Pairing of 48 active electrons in levels of a periodic 3×3×3 tight-binding lattice: quasi-spin bounds

The model keeps four levels at ε = 0, 3, 6, 9 (in model units), with room for Ω = 1, 6, 12, 8 time-reversed pairs. All 48 electrons are paired (seniority 0). With p_j pairs in level j, and S₊ = Σ S_j₊ creating a pair in any state,
H = 6 p₂ + 12 p₃ + 18 p₄ − G S₊S₋, G = 0.8.
Bound the lowest energy E in this sector.

Bounds are rounded outwards (lower ones down, upper ones up), and the terms that go into them to the safe side. Gaps come from the printed numbers, unless stated otherwise.

The levels are quasi-spins 1/2, 3, 6, 4, with S_j₊S_j₋ = p_j(Ω_j − p_j + 1). The Fermi sea p = (1, 6, 12, 5) gives E ≤ 270 − 0.8·(1·1 + 6·1 + 12·1 + 5·4) = 238.8. The total quasi-spin is ≤ 27/2, so its Casimir gives S₊S₋ ≤ 24·4 = 96 and E ≥ 270 − 0.8·96 = 193.2. The state φ that attains 96 fills each level to 8/9, and has energy (8/9)·324 − 76.8 ≤ 211.2.

Schur complement. The state φ draws 24 of 27 places without replacement, so its energy variance is (24·3/26)·[4536/27 − (324/27)²] ≤ 66.47. Orthogonal to φ the quasi-spin is ≤ 25/2, so S₊S₋ ≤ 23·3 and H ≥ 270 − 0.8·69 = 214.8. The lower root of (211.2 − E)(214.8 − E) = 66.47 gives E ≥ 204.65.

Cauchy–Schwarz. Here the hole ordering S₊S₋ = S₋S₊ + 21 does better. With weights w = 0.026, 0.191, 0.418, 0.365 of sum 1, S₋S₊ ≤ Σ S_j₋S_j₊/w_j, so H ≥ Σ f_j(p_j) − 16.8 with convex f_j:
f₁ = −(0.8/0.026)(p + 1)(1 − p), increments 30.8
f₂ = 6 p − (0.8/0.191)(p + 1)(6 − p), increments −10.8, −2.4, 6.0, 14.4, 22.8, 31.1
f₃ = 12 p − (0.8/0.418)(p + 1)(12 − p), increments −7.1, −3.3, 0.5, 4.3, …, 35.0
f₄ = 18 p − (0.8/0.365)(p + 1)(8 − p), increments 4.8, 9.2, 13.6, 18.0, 22.4, 26.8, 31.2, 35.5
The 24 smallest increments end at 31.1 (next: 31.2) and give p = (1, 6, 11, 6), so E ≥ 0 + 36 + 109.03 + 77.31 − 16.8 ≥ 205.54.

Two-level pieces. Write H as a sum of three pieces, each with one step of the spectrum and a share of G, so that E is at least the sum of their minima. With q pairs above level k, a piece is tridiagonal in q, for two quasi-spins that Perron–Frobenius makes maximal.
k | piece | quasi-spins | q | lowest ≥
1 | 6 q − 0.008 S₊S₋ | 1/2, 13 | 23 to 24 | 137.25
2 | 6 q − 0.304 S₊S₋ | 7/2, 10 | 17 to 20 | 75.77
3 | 6 q − 0.488 S₊S₋ | 19/2, 4 | 5 to 8 | −5.98
Piece 1 has diagonal (137.256, 143.424) and off-diagonal −0.008·(√72). Shifted by −137.25, its pivots are 0.00600, 5.4 > 0.
Piece 2 has diagonal (79.2, 87.936, 97.888, 109.056) and off-diagonal −0.304·(√378, √456, √300). Shifted by −75.77, its pivots are 3.43, 1.98, 0.849, 0.64 > 0.
Piece 3 has diagonal (10.968, 9.648, 10.28, 12.864) and off-diagonal −0.488·(√342, √504, √408). Shifted by 5.98, its pivots are 16.9, 10.8, 5.17, 0.049 > 0.
Summing all three, E ≥ 207.04.

Barta. No off-diagonal element of H is positive, so E is at least the least local energy Hψ/ψ of any ψ > 0. With the amplitude Π x_j^p_j on each placement of the 24 pairs, Hψ/ψ = Σ 2ε_j p_j − G[24 + (Σ p_j/x_j)(Σ (Ω_j − p_j) x_j)]. For x = 1, 0.8253, 0.6523, 0.4793, the five lowest of the 16 fillings p and the highest are
(0, 4, 12, 8): 312 − 0.8·(24 + 39.9342·2.6506) ≥ 208.120
(1, 3, 12, 8): 306 − 0.8·(24 + 39.7225·2.4759) ≥ 208.120
(1, 6, 9, 8): 288 − 0.8·(24 + 38.7585·1.9569) ≥ 208.122
(1, 6, 12, 5): 270 − 0.8·(24 + 37.0985·1.4379) ≥ 208.124
(1, 4, 11, 8): 300 − 0.8·(24 + 39.4012·2.3029) ≥ 208.210
(0, 6, 12, 6): 288 − 0.8·(24 + 38.1848·1.9586) ≥ 208.969
So E ≥ 208.120.

The projected BCS state (S₁₊ + 0.82 S₂₊ + 0.64 S₃₊ + 0.47 S₄₊)²⁴|0⟩/24! has a squared norm of about 7.30×10⁻⁷, the t²⁴ coefficient of (1 + t) (1 + 0.6724 t)⁶ (1 + 0.4096 t)¹² (1 + 0.2209 t)⁸. It has ⟨p⟩ ≈ 0.958, 5.63, 10.8, 6.61 and, from unrounded values, Σ 2ε_j⟨p_j⟩ ≤ 282.3967 and ⟨S₊S₋⟩ ≥ 92.5759, so E ≤ 282.3967 − 0.8·92.5759 ≤ 208.336. Barta's least and greatest local energies Hψ/ψ for a converged ψ > 0 (16 components, 9 ms) give 208.335 ≤ E ≤ 208.336, with ⟨p⟩ ≈ 0.957, 5.62, 10.8, 6.61. That upper bound is a gain of 30.464 on the sea, which this projected state matches to these digits.

The column G = 0.8 gives the gap from each lower bound above to 208.336, as a share of that gain. The other two use their own gains, and retuned, unrounded bounds.
method | G = 0.2 | G = 0.8 | G = 3.2 | time
Casimir | 350% | 50% | 10% | <1 ms
Schur | 295% | 12% | 0.12% | <1 ms
Cauchy–Schwarz | 4.9% | 9.2% | 9.3% | 50 ms
two-level pieces | 32% | 4.3% | 0.31% | 20 ms
Barta | 13% | 0.71% | 0.035% | 20 ms